The second electron miniband of a nonpolar ZnO/MgZnO superlattice with three layers in 4.7 nm

At zero in-plane momentum, an electron's envelope u(z) has H = −(d/dz) p (d/dz) + V, with p = (38.1/m) meV nm² for a relative mass m. These model layers repeat without end:

layer | material | d (nm) | V (meV) | m
1 | Mg0.3Zn0.7O | 1 | 420 | 0.3
2 | ZnO | 2.5 | 0 | 0.24
3 | Mg0.1Zn0.9O | 1.2 | 140 | 0.26

Enclose miniband 2 for all Bloch vectors, in meV.

All bounds are rounded outwards (lower ones down, upper ones up). Widths, gaps and percentages come from the printed bounds.

A free (Neumann) cut lets u jump, so it can only lower the levels. A hard (Dirichlet) one forces u = 0, and can only raise them. Neither leaves any dependence on the Bloch vector. Cutting all three interfaces leaves boxes with levels V + p(jπ/d)², from j = 0 if free and j = 1 if hard. Here p ≈ 127.00, 158.75, 146.54 and pπ²/d² ≈ 1253.4, 250.69, 1004.4. Rounded outwards, the free levels start 0, 140, 250 and the hard ones 251, 1003, 1145.

Each level is certified by a count. A layer's solution with end values u and w gives ⟨H − E⟩ = a(u² + w²) − 2buw, where q = √(|E − V|/p), a = pq cot qd and b = pq/sin qd (hyperbolic if E < V). Adding these forms gives an exact Schur complement, a cyclic matrix in which neighbouring interfaces couple by −b (the last by +b if u is antiperiodic). So the levels below E number Σ ⌊qd/π⌋, over layers with E > V, plus that matrix's negative pivots (Wittrick–Williams).

By Floquet theory the bottom of miniband 2 is the second antiperiodic level. At E = 252.4, with p and q unrounded in the later columns:

layer | E − V | q | qd | a | b
1 | −167.6 | 1.1488 | 1.149 | 178.4974 | 102.8402
2 | 252.4 | 1.2609 | 3.152 | 18690.5523 | −18691.6241
3 | 112.4 | 0.8758 | 1.051 | 73.4532 | 147.8726

From the interface before layer 1, the diagonal is 251.9506, 18869.0497, 18764.0055 and the corner entry 147.8726. These rounded entries have pivots 252, 18827, 0.026, of the same signs as the exact ones, so the count is 1 + 0 = 1 and the bottom is above 252.4.

The top of miniband 2 is the second periodic level. At E = 342.4:

layer | E − V | q | qd | a | b
1 | −77.6 | 0.7817 | 0.782 | 151.871 | 114.933
2 | 342.4 | 1.4686 | 3.672 | 397.947 | −461.213
3 | 202.4 | 1.1752 | 1.410 | 27.881 | 174.461

From the interface before layer 1, the diagonal is 179.752, 549.818, 425.828 and the corner entry −174.461. These rounded entries have pivots 180, 476, −0.18, of the same signs as the exact ones, so the count is 1 + 1 = 2 and the top is below 342.4.

Bisecting on the same count gives the levels for each choice of cut:

cut at | bottom ≥ | top ≤ | excess over the last row's width | time
every interface | 140 | 1003 | 860% | –
middle of layer 1 only | 252.4 | 343.4 | 1.2% | 52 ms on average
middle of layer 2 only | 103 | 394 | 224% | –
middle of layer 3 only | 252 | 418 | 85% | –
no cut | 252.40 | 342.34 | – | 36 ms

With no cut, the bottom is also at most 252.41 and the top at least 342.33, so the width lies in [89.92, 89.94]. Miniband 1 ends in [91.87, 91.88], so the gap below lies in [160.52, 160.54]. Miniband 3 starts in [463.50, 463.51], so the gap above lies in [121.16, 121.18].